Freezing one spin at a time: a lower bound for an acyclic C₁₄H₁₆ dianion in the Hubbard model

The neutral parent is C₁₄H₁₆, with the SMILES C=CC=CC(C(=C)C=C)=C(C=C)C=C. Its 14 carbons, numbered in that order, have one π orbital each, and the 13 bonds are 1–2–…–7, 8–9, 10–11–12, 13–14, 5–10, 6–8 and 10–13. The Hamiltonian is H = −t Σ hᵢⱼ + U Σ nᵢ↑nᵢ↓, where hᵢⱼ = Σσ (c†ᵢσ cⱼσ + h.c.) hops along a bond. Here t = 1 and U = 6, so energies are in units of t.

We bound E₀, the lowest energy of this finite lattice model with 16 π electrons, from below using only 14×14 matrices.

Bounds are rounded outwards (lower ones down, upper ones up), unless marked “about”. Gaps and percentages come from the printed numbers.

The Hückel levels are ±2.257, ±1.684, ±1.618, ±1 (twice), ±0.618 and ±0.263, so 16 free electrons close a shell below a gap of 0.355. Minimizing the one-body part and the interaction separately gives about −4.35. From above, the best determinant found, which breaks spin symmetry with |n↑ − n↓| up to 0.94, gives 5.966 and a matrix-product state of bond dimension 200 gives E₀ ≤ 3.781, a correlation energy of 2.185.

Every multiplet has a state with eight electrons of each spin. Write H = H↑ + H↓, where H↑ has the up spins' one-body terms and half of the interaction. The down electrons don't move in H↑ (a Falicov–Kimball model), so its minimum is found by freezing them on eight atoms, raising those by 3, and filling the lowest eight levels. H↓ has the same minimum. There are 3,003 patterns, in 1,839 symmetry classes, and all were bounded in interval arithmetic in 0.2 s. These are the lowest eight and the highest two. A bond is cut if just one of its ends holds a frozen electron.

frozen on | equivalent patterns | bonds cut | moving electrons there | energy ≥
{2, 5, 6, 7, 8, 10, 11, 13} | 1 | 6 | 2.40 | 1.0897
{2, 4, 5, 6, 8, 10, 11, 13} | 1 | 7 | 2.42 | 1.1066
{3, 5, 6, 7, 8, 10, 11, 13} | 1 | 6 | 2.38 | 1.1186
{2, 3, 4, 5, 6, 8, 11, 13} | 1 | 8 | 2.44 | 1.1229
{2, 4, 5, 6, 9, 10, 11, 13} | 1 | 8 | 2.46 | 1.1312
{2, 4, 6, 8, 9, 10, 11, 13} | 1 | 9 | 2.48 | 1.1421
{2, 4, 5, 6, 8, 9, 11, 13} | 1 | 9 | 2.50 | 1.1440
{2, 3, 4, 5, 8, 10, 11, 13} | 1 | 6 | 2.40 | 1.1526
{1, 2, 7, 8, 9, 11, 12, 14} | 2 | 5 | 2.60 | 2.5760
{1, 2, 8, 9, 11, 12, 13, 14} | 1 | 4 | 2.59 | 2.7016

With {2, 5, 6, 7, 8, 10, 11, 13} frozen, the filled levels are −1.277, −0.373, −0.338, −0.303 (twice), 0.552, 1.360 and 1.772, and the next is 3.120. Before rounding, the filled levels add up to the table's first energy, so E₀ ≥ 2×1.0897 = 2.1794. That closes 80% of the distance from −4.35 to the upper bound and leaves 73% of the correlation energy.

Nothing yet makes the frozen and the moving electrons share one density, as the two spins do at Sᶻ = 0 in any multiplet. Adding Σ wᵢ(nᵢ↑ − nᵢ↓) to H↑ and subtracting it from H↓ leaves H unchanged, and keeps the halves mirror images. A moving electron now pays wᵢ and a frozen one −wᵢ. The table gives mean densities per spin and atom for the pattern above, each rounded on its own, and tuned values of w, with w₁ = 0.

equivalent atoms | frozen | moving | trial state | w
1 | 0 | 0.93 | 0.54 | 0
2 | 1 | 0.15 | 0.56 | −0.11
3 | 0 | 0.92 | 0.60 | −0.09
4 | 0 | 0.93 | 0.59 | −0.08
5 | 1 | 0.28 | 0.61 | −0.13
6 | 1 | 0.52 | 0.58 | −0.17
7 | 1 | 0.24 | 0.55 | 0.03
8 | 1 | 0.21 | 0.53 | −0.1
9 | 0 | 0.94 | 0.52 | 0
10 | 1 | 0.54 | 0.64 | −0.15
11, 13 | 1 | 0.23 | 0.58 | −0.11
12, 14 | 0 | 0.94 | 0.56 | 0

lowest patterns now | bonds cut | filled levels' sum ≥ | Σw over the pattern | energy ≥
{1, 4, 5, 6, 8, 9, 10, 12} | 6 | 0.8397 | −0.63 | 1.4697
{2, 4, 5, 6, 8, 9, 10, 12} | 7 | 0.7300 | −0.74 | 1.4700
{3, 4, 5, 7, 8, 9, 12, 13} | 8 | 0.9908 | −0.48 | 1.4708
{2, 3, 4, 7, 8, 9, 10, 12} | 8 | 0.9717 | −0.5 | 1.4717
{2, 5, 7, 8, 9, 11, 12, 14} | 9 | 1.0518 | −0.42 | 1.4718
{3, 5, 6, 7, 8, 9, 12, 13} | 7 | 0.9025 | −0.57 | 1.4725

So E₀ ≥ 2×1.4697 = 2.9394, and the gap shrinks by 47%, to 39% of the correlation energy. For other U and electron numbers N the same steps give:

U | N | a lowest pattern at w = 0 | bonds cut | E₀ ≥ | with tuned w | E₀ ≤ (determinant)
−4 | 16 | {1, 3, 5, 7, 8, 10, 12, 14} | 12 | −40.447 | −40.110 | −37.752
0.5 | 16 | {2, 4, 5, 6, 8, 9, 11, 13} | 9 | −14.333 | −14.144 | −14.046
2 | 16 | {2, 4, 5, 6, 8, 9, 11, 13} | 9 | −8.962 | −8.432 | −7.189
4 | 16 | {2, 4, 5, 6, 8, 9, 11, 13} | 9 | −2.957 | −2.296 | 0.336
8 | 16 | {2, 5, 6, 7, 8, 10, 11, 13} | 6 | 6.819 | 7.641 | 10.800
16 | 16 | {2, 5, 6, 7, 8, 10, 11, 13} | 6 | 23.924 | 24.717 | 27.718
6 | 14 | {1, 3, 5, 7, 8, 11, 13} | 13 | −6.846 | −6.846 | −4.196
6 | 18 | {2, 3, 4, 5, 6, 8, 10, 11, 13} | 5 | 12.217 | 13.060 | 16.509